First hole band in a continuum model of twisted bilayer MoS₂ at 1.5°, with a 20 meV bias

Take a moiré period of 12.1 nm and a mass of 0.55 mₑ, rounded so that a wave p = (h, j), in reciprocal vectors 60° apart, costs 25|p|² = 25(h² + hj + j²) meV. Summing over g = (1, 0), (−1, 1), (0, −1), and with illustrative couplings, one valley's holes see −10 Σ cos(g·r + 145°) + 10 in layer 1 and −10 Σ cos(g·r − 145°) − 10 in layer 2. Tunnelling out of layer 2 multiplies by −13 Σ exp(iq·r), over q = (−1/3, −1/3), (2/3, −1/3), (−1/3, 2/3). Bloch vector k has p = k + G + K in layer 1 and k + G − K in layer 2, with K = (1/3, 1/3). G is any reciprocal vector. With bands E₁(k) ≤ E₂(k) ≤ …, bound the first one's width W and the gap Δ = min E₂ − max E₁, and test whether the band is topological.

Bounds not marked as approximate are rounded outwards (lower ones down, upper ones up), scaled squared distances up and margins down. Percentages and bounds on W and Δ come from the printed numbers.

The potential is at least −37.2 and the tunnelling at most 39 in norm, so H ≥ 25|p|² − 76.2. Using that on the waves beyond a cutoff, in the Schur complement, gives a lower matrix to set against Ritz's. At Γ and ±K, combine each wave with its turns by 120°, which takes (1, 0) to (−1, 1), and by 240°, weighted by 1, ωᵐ and ω²ᵐ, with ω = exp(2πi/3). H conserves this rotation index m, and the waves with |p|² ≤ 1/3 give these small matrices:

k | m | layer: diagonal entry | size of coupling | lowest level ≤ | with more waves
Γ | 0 | 1: 25/3 + 10 − 10 cos 145° ≈ 26.52; 2: 25/3 − 10 − 10 cos 145° ≈ 6.52 | 26 | −11.33 | [−12.67, −12.66]
Γ | 1 | 1: 25/3 + 10 − 10 cos 265° ≈ 19.205; 2: 25/3 − 10 − 10 cos 265° ≈ −0.795 | 13 | −7.19 | [−11.68, −11.67]
Γ | 2 | 1: 25/3 + 10 − 10 cos 25° ≈ 9.27; 2: 25/3 − 10 − 10 cos 25° ≈ −10.73 | 13 | −17.13 | [−19.10, −19.09]
K | 0 | 1: 25/3 + 10 − 10 cos 145° ≈ 26.525; 2: −10 | 13√3 | −20.72 | [−22.80, −22.79]
K | 1 | 1: 25/3 + 10 − 10 cos 25° ≈ 9.2703 | – | 9.28 | [−5.38, −5.37]
K | 2 | 1: 25/3 + 10 − 10 cos 265° ≈ 19.205 | – | 19.21 | [−4.15, −4.14]
−K | 0 | 1: 10; 2: 25/3 − 10 − 10 cos 145° ≈ 6.52 | 13√3 | −14.32 | [−16.30, −16.29]
−K | 1 | 2: 25/3 − 10 − 10 cos 25° ≈ −10.7297 | – | −10.72 | [−18.27, −18.26]
−K | 2 | 2: 25/3 − 10 − 10 cos 265° ≈ −0.795 | – | −0.79 | [−9.72, −9.71]

In the whole zone |k| ≤ 1/√3, and one lower matrix serves for all levels below −4 if the omitted waves lie higher:

waves | omitted waves at least | upper − lower for E₁ and E₂ at the corners
24 | 25(√(13/3) − 1/√3)² − 76.2 ≈ −20 | no bound
42 | 25(√(19/3) − 1/√3)² − 76.2 ≈ 18 | up to about 0.13
72 | 25(√(31/3) − 1/√3)² − 76.2 ≈ 98 | up to about 0.00024

The rotations and a mirror with complex conjugation leave 1/6 of the zone, a triangle with corners Γ = (0, 0), K′ = (2/3, −1/3) and K = (1/3, 1/3) (K′ is equivalent to −K). Cut it into cells, and let μ ≤ E₁ be the lower matrix's least eigenvalue. For any point c, μ − 25|k − c|² is concave in k, so its least value at the corners bounds the whole cell. With rounded entries, four triangles give E₁ ≥ −23.20:

corners | μ there | c | 25 × squared distance to c | least difference
Γ, (1/3, −1/6), (1/6, 1/6) | −19.10, −19.49, −21.27 | (0.18, 0.14) | 1.93, 1.77, 0.02 | −21.29
(1/6, 1/6), (1/3, −1/6), K | −21.27, −19.49, −22.80 | (0.33, 0.22) | 0.96, 3.71, 0.34 | −23.20
(1/3, −1/6), (1/2, 0), K | −19.49, −21.23, −22.80 | (0.33, 0.22) | 3.71, 1.00, 0.34 | −23.20
(1/3, −1/6), K′, (1/2, 0) | −19.49, −18.27, −21.23 | (0.49, −0.01) | 1.85, 1.97, 0.01 | −21.34

From above, freeze each cell's lowest state at its centre. Its energy is convex in k, so the corners prove E₁ ≤ −17.21:

corners | frozen state's energy there
Γ, (1/3, −1/6), (1/6, 1/6) | −17.95, −18.84, −20.31
(1/6, 1/6), (1/3, −1/6), K | −21.19, −17.80, −22.27
(1/3, −1/6), (1/2, 0), K | −17.76, −21.15, −22.31
(1/3, −1/6), K′, (1/2, 0) | −18.70, −17.21, −20.44

E₂ is bounded from below like E₁, after adding to the lower matrix a large multiple of the projector on the centre's lowest state, which has rank one. Conversely, E₁ ≤ −22.7991 at K, E₁ ≥ −18.2667 at −K and E₂ ≤ −16.2932 at K′, so Δ ≤ 1.9735 and W ≥ 4.5324. The slack is the distance to that, as a share of it. Now bisect the worst cell repeatedly, each half keeping its parent's bound if that is better. Here the corner values and distances aren't rounded.

triangles, at most | min E₁ ≥ | max E₁ ≤ | min E₂ ≥ | W ≤ | slack | time
4 | −23.15 | −17.21 | −16.73 | 5.94 | 31% | 0.2 s
16 | −22.801 | −18.240 | −16.294 | 4.561 | 0.63% | 0.7 s
64 | −22.8004 | −18.2666 | −16.2936 | 4.5338 | 0.031% | 1.2 s

So 4.5324 ≤ W ≤ 4.5338 and 1.9730 ≤ Δ ≤ 1.9735 meV. The band is isolated, with Δ/W ≥ 0.43, and has m = 2, 0 and 1 at Γ, K and −K. Up to sign, their sum is the Chern number modulo 3, so that is a multiple of 3, perhaps zero.

As the phase varies from its 145°, these are the lowest state's m and the least margin by which it lies below the next:

phase | Γ | K | −K
10° | 0, by 24 | 0, by 28 | 0, by 25
40° | 0, by 20 | 0, by 26 | 0, by 21
70° | 0, by 11 | 0, by 22 | 0, by 12
100° | 0, by 0.91 | 0, by 17 | 0, by 3.1
130° | 2, by 5.4 | 0, by 17 | 1, by 1.7
160° | 2, by 4.6 | 0, by 17 | 1, by 1.0

So bands 1 and 2 touch at Γ and −K between 100 and 130°.